An electron in a disc with a magnetic field and a Robin wall: local-energy bounds

In effective atomic units, H = ½(−i∇ + A)² acts in the 2D continuum region r < 2, with ∂ψ/∂r = −2ψ at r = 2. The vector potential A_φ = ½r describes a uniform field B = 1. States go as e^(imφ). Bound E, the lowest level with m = −3, from both sides. Levels are counted within that sector.

Bounds, including intermediate ones, are rounded outwards (lower ones down, upper ones up). Gaps and shortfalls come from the printed numbers.

Here ½(m/r + A_φ)² = 4.5/r² − 1.5 + 0.125r². Since −1.5 + 0.125r² ≥ −1.5, and the lowest level without it is at least 3.52, E ≥ 2.020.

Put r = 2x and write the radial function as r³ f(x). On 0 < x < 1,
  Hf = [−x f″ − 7f′ − (12x − 4x³)f]/(8x).
The boundary condition is f′(1) = −7f(1). If f > 0 inside, E lies between the extremes of the local energy e = Hf/f (Barta). For e to stay finite, f needs f′(0) = 0.

For f = a₀ + a₁x + a₂x² that means a₁ = 0 and 7a₀ + 8a₁ + 9a₂ = 0, so f = 9 − 7x². Then e = (1 + 30x² − 7x⁴)/(18 − 14x²), which is least at x = 0 and greatest at x = 1, so 1/18 ≤ E ≤ 6.

Degree 3 allows:
  f = 9 − 17x² + 9x³,
  f′ = −34x + 27x²,
  f″ = −34 + 54x,
  8x·Hf = 164x − 243x² + 240x³ − 108x⁴ − 68x⁵ + 36x⁶,
  e = (164 − 243x + 240x² − 108x³ − 68x⁴ + 36x⁵)/(72 − 136x² + 72x³).
Expand both polynomials in x^j(1 − x)^(5 − j):
j | numerator | denominator | ratio
0 | 164 | 72 | 2.28
1 | 577 | 360 | 1.60
2 | 908 | 584 | 1.55
3 | 794 | 384 | 2.07
4 | 284 | 96 | 2.96
5 | 21 | 8 | 2.63
The denominators are positive, so f has no other zero and e is a weighted mean of the ratios. Rows 2 and 4 prove 1.55 ≤ E ≤ 2.96. Subdivision sharpens that to 1.76 ≤ E ≤ 2.70, with e least near x = 0.36.

Degree 6 does better:
  f = 11 − 21x² − x³ + 25x⁴ − 16x⁵ + 3x⁶,
  f′ = −42x − 3x² + 100x³ − 80x⁴ + 18x⁵,
  f″ = −42 − 6x + 300x² − 320x³ + 90x⁴,
  8x·Hf = 204x + 27x² − 704x³ + 892x⁴ − 600x⁵ + 188x⁶ + 64x⁷ − 64x⁸ + 12x⁹,
  e = (204 + 27x − 704x² + 892x³ − 600x⁴ + 188x⁵ + 64x⁶ − 64x⁷ + 12x⁸)/(88 − 168x² − 8x³ + 200x⁴ − 128x⁵ + 24x⁶).
Expand both polynomials in x^j(1 − x)^(8 − j):
j | numerator | denominator | ratio
0 | 204 | 88 | 2.318
1 | 1659 | 704 | 2.357
2 | 5197 | 2296 | 2.264
3 | 8659 | 3912 | 2.213
4 | 8525 | 3800 | 2.243
5 | 4997 | 2160 | 2.313
6 | 1667 | 704 | 2.368
7 | 285 | 120 | 2.375
8 | 19 | 8 | 2.375
Rows 3 and 7 prove 2.213 ≤ E ≤ 2.375. Subdivision sharpens that to 2.260 ≤ E ≤ 2.375, with e least near x = 0.45.

The next level in the sector is Δ ≈ 5.49 higher. Polynomials fitted to flatten e about a numerical solution's energy, checked exactly, give:
degree | lower | upper | gap/Δ | seconds
4 | 1.96 | 2.68 | 0.13 | 0.007
6 | 2.313 | 2.342 | 0.0053 | 0.01
8 | 2.32739 | 2.32806 | 1.2e-4 | 0.01
10 | 2.327714 | 2.327725 | 2.0e-6 | 0.02
13 | 2.327719543 | 2.327719580 | 6.7e-9 | 0.03

At E ≈ 2.328 the eigenfunction's series begins 1 − 1.91x² + 1.57x⁴, and f/11 begins 1 − 1.91x² − 0.0909x³ + 2.27x⁴ − 1.45x⁵. The printed f of degree 6 has ⟨r⟩ ≈ 1.540, against 1.536 for the eigenfunction (both uncertified). Its bounds are 0.021 Δ apart, while its mean energy is only 4.0e-5 Δ above E (from unrounded values). The comparison bound falls short of the best upper bound by 0.056 Δ (potential's minimum).

The sector's lowest level of H + gr² is concave in g, with slope ⟨r²⟩. Local-energy bounds put it above 2.352112 at g = 0.01, above 2.303303 at g = −0.01 and below 2.327720 at g = 0. The two chords give 2.4392 ≤ ⟨r²⟩ ≤ 2.4417.